Anticommutation bounds for the XY model on a sawtooth ring of 4 triangles

With Pauli matrices X, Y, Z on 8 sites, H is the sum of
4XᵢXⱼ + YᵢYⱼ on i–j = 1–2, 1–3, 1–7, 1–8, 2–3, 3–4, 3–5, 4–5, 5–6, 5–7, 6–7, 7–8
Bound its lowest eigenvalue E₀.

Bounds, including those on the stars' eigenvalues, are rounded outwards (lower ones down, upper ones up). Percentages come from the printed bounds.

The 24 terms alone give E₀ ≥ −12×4 − 12×1 = −60. If strings P anticommute in pairs, (Σ cP)² = Σ c². Split H into such groups, and add up their minima:
  4X₁X₂ + Y₁Y₈ ≥ −√17
  Y₁Y₂ + 4X₁X₃ ≥ −√17
  Y₁Y₃ + 4X₃X₄ ≥ −√17
  4X₁X₇ + Y₆Y₇ ≥ −√17
  Y₁Y₇ + 4X₇X₈ ≥ −√17
  4X₁X₈ + Y₇Y₈ ≥ −√17
  4X₂X₃ + Y₃Y₄ ≥ −√17
  Y₂Y₃ + 4X₃X₅ ≥ −√17
  Y₃Y₅ + 4X₅X₇ ≥ −√17
  4X₄X₅ + Y₅Y₇ ≥ −√17
  Y₄Y₅ + 4X₅X₆ ≥ −√17
  Y₅Y₆ + 4X₆X₇ ≥ −√17
So E₀ ≥ −12×√17 ≥ −49.478.

Or split H into stars, each with half of each of one site's bonds. Their lowest eigenvalues are at least −8.085 for {1,3,5,7} and −4.124 for {2,4,6,8}, so E₀ ≥ −48.836.

From above, take a stabilizer state with X₁X₈ = Y₁Y₈ = X₂X₃ = Y₂Y₃ = X₄X₅ = Y₄Y₅ = X₆X₇ = Y₆Y₇ = −1. The other 16 terms average 0, as each anticommutes with one of these (X₁X₂ with Y₁Y₈, Y₁Y₂ with X₁X₈, X₁X₃ with Y₁Y₈, Y₁Y₃ with X₁X₈, X₁X₇ with Y₁Y₈, Y₁Y₇ with X₁X₈, X₃X₄ with Y₂Y₃, Y₃Y₄ with X₂X₃, …). So E₀ ≤ −4×4 − 4×1 = −20.

Diagonalization certifies −20.00001 ≤ E₀ ≤ −19.99999. Relative to that upper bound, the groups are 147% off, the stars 144% and the stabilizer state <0.001%. A moment bound minimizes ⟨H⟩ requiring only ⟨O†O⟩ ≥ 0, for O in the span of 1 and:
  the 24 single Paulis (18 moments after symmetry): E₀ ≥ −30.001, 50% off
  the 24 terms, knowing only which anticommute (Lovász): E₀ ≥ −49.478, 147% off
  the terms, with their true products (36 moments): E₀ ≥ −20.00001, <0.001% off
  + all strings on a site or bond (135 moments): E₀ ≥ −20.00001, <0.001% off
  + products of touching terms (233 moments, 0.4 s): E₀ ≥ −20.00001, <0.001% off
  + products of any two terms (416 moments, 4 s): E₀ ≥ −20.00001, <0.001% off

Uncertified means of each type of term:
term | Lovász | last relaxation | a ground state
XX | −0.970 | −0.333 | −0.333
YY | −0.243 | −0.333 | −0.333